The spin population of H in sextet MnH₂ from energy bounds alone

MnH₂ is linear, in the order H–Mn–H along z. It has Mn–H = 1.70 Å. Ĥ is the Coulomb Hamiltonian of 9 electrons (18 more are frozen) in 8 orbitals: 4σg² 3σu² 1δg² 1πg² 5σg¹ of Hartree–Fock (ROHF) in def2-TZVP, and the virtual combination closest to the MINAO space. Its rounded integrals define a finite-basis problem, not the continuum one. Energies are in mEh, with totals counted from E(ROHF) = −1150.968 Eh. The spin-averaged Fock levels are 4σg −448 (59% on H), 3σu −367 (99% on H), 1δg −156 (100% on Mn), 1πg −145 (100% on Mn), 5σg −136 (99% on Mn) and 6σg 245 (61% on Mn). Percentages are uncertified weights of orbitals on sets of like atoms and, below, of vectors in excitations i → a of the ROHF determinant (only the largest are listed).

ψ is the lowest of 24 ⁶Ag states (in D₂h), and A is the spin population of H, n↑ − n↓ on that atom for the largest S_z, averaged over the 2 such atoms. Operators are projected on these states. Atomic orbitals are the valence MINAO functions, projected on the active orbitals and Löwdin-orthogonalized. Enclose ⟨A⟩ in ψ from the concavity of the lowest energy of Ĥ + λA, using a sharp floor under the second level and these trial states, found anew at each λ in fixed orbitals: Ritz vectors in the Hartree–Fock determinant's Krylov spaces. Bounds are rounded outwards. Widths are taken from the printed bounds; other table entries, intermediate steps and diagnostics use unrounded values.

As exceptions, the worked example's bounds on ⟨A⟩, its δ, each λ* and ratios quoted in the text come from the printed numbers. The Ritz bound U is rounded up, and Temple's L down.

The ROHF value is 0.00398. A's spectrum lies between A₋ = −0.5 and A₊ = 1. With ψ as a trial state, the lowest ⁶Ag level of Ĥ + λA obeys E₀(λ) ≤ E₀(0) + λ⟨A⟩. So ⟨A⟩ is enclosed by a Ritz bound U ≥ E₀(0) and Temple's L = E − σ²/(β − E) ≤ E₀(±λ), where E and σ are a trial state's mean energy and spread. β is the second level (at λ = 0, 54% 4σg → 5σg) rounded down, and is proved by an untimed Cholesky factorization after lifting the lowest state. λ is in mEh.

Krylov 4 (4 functions) has U = −11.1191. At λ = 20, L = −12.18805 − 4.5687²/(259 + 12.18805) ≈ −12.2651, so ⟨A⟩ ≥ (−12.2651 + 11.1191)/20 ≈ −0.058. At λ = −20, L = −10.22012 − 4.0443²/(248 + 10.22012) ≈ −10.2835, so ⟨A⟩ ≤ (−11.1191 + 10.2835)/20 ≈ −0.041.
λ | E | σ | β | L | ⟨A⟩
−100 | −8.4316 | 2.16 | 225 | −8.4517 | ≤ −0.026
−50 | −9.2021 | 3.48 | 240 | −9.2508 | ≤ −0.037
−20 | −10.2201 | 4.04 | 248 | −10.2835 | ≤ −0.041
−10 | −10.6480 | 4.20 | 251 | −10.7154 | ≤ −0.040
−5 | −10.8782 | 4.27 | 252 | −10.9475 | ≤ −0.034
0 | −11.1191 | 4.33 | 254 | −11.1900 | –
5 | −11.3706 | 4.40 | 255 | −11.4432 | ≥ −0.065
10 | −11.6327 | 4.46 | 256 | −11.7069 | ≥ −0.059
20 | −12.1881 | 4.57 | 259 | −12.2651 | ≥ −0.058
50 | −14.0984 | 4.84 | 267 | −14.1819 | ≥ −0.062
100 | −18.0577 | 5.14 | 279 | −18.1468 | ≥ −0.071

Summed over excited states, the uncertified curvature −E₀″(0) is χ = 2×0.119²/265 (54% 4σg → 5σg) + 2×0.152²/374 (61% 4σg → 6σg) + 2×0.180²/459 (85% 4σg → 6σg) + 2×0.0962²/635 (62% 4σg → 6σg) + … ≈ 0.000423. If the uncertainty δ = U − L(0) = 0.0709 and χ stayed constant, ±λ would give a width of 2δ/λ + χλ, which is least, 0.015, at λ* = √(0.1418/0.000423) ≈ 18. Of the actual 0.017, rounding aside, about 55% comes from curvature, 24% from the error of U and the rest from the errors of L.

For each trial space, trying round λ in a range set by λ*, the excitation gap and A's spread, and with the width in units of 0.0534, the distance from ROHF's 0.0040 to the uncertified true −0.0494:
trial | dimension | ms each | δ | λ* | best λ tried | lower | upper | width
ROHF | 1 | <0.1 | 33 | 400 | 500, −200 | −0.23 | 0.21 | 8.2
Krylov 2 | 2 | 0.5 | 3.5 | 130 | ±100 | −0.13 | 0.01 | 2.6
Krylov 4 | 4 | 0.9 | 0.071 | 18 | ±20 | −0.058 | −0.041 | 0.32
Krylov 6 | 6 | 1 | 0.0029 | 3.7 | ±5 | −0.0511 | −0.0478 | 0.062

From Krylov 4 to Krylov 6, δ shrinks 24-fold and the width 5.2-fold. The ROHF value, 0.00398, is first excluded by Krylov 4, and Krylov 6 proves that correlation in this space lowers ⟨A⟩ by 0.0517 to 0.0551. ⟨A⟩ is negative, as Krylov 4 is the first to prove, which no single ROHF determinant can reproduce. Of the uncertified shift, −0.0534, changes of spin occupation (chiefly 5σg −0.006 and 6σg +0.007) supply 0.0016. The other −0.0550 is off-diagonal, A_pq times the spin density matrix, with its largest term from 4σg–6σg (2×0.243×(−0.114) ≈ −0.055).

Varying Mn–H, with new orbitals but λ kept near its best value above, Krylov 6 gives:
Mn–H | ROHF value | β − U | δ | λ | lower | upper
1.50 Å | 0.007 | 270 | 0.0052 | ±5 | −0.0486 | −0.0448
1.70 Å | 0.004 | 265 | 0.0029 | ±5 | −0.0511 | −0.0478
1.90 Å | 0.003 | 251 | 0.0015 | ±2 | −0.0521 | −0.0495
2.00 Å | 0.002 | 240 | 0.0012 | ±2 | −0.0530 | −0.0505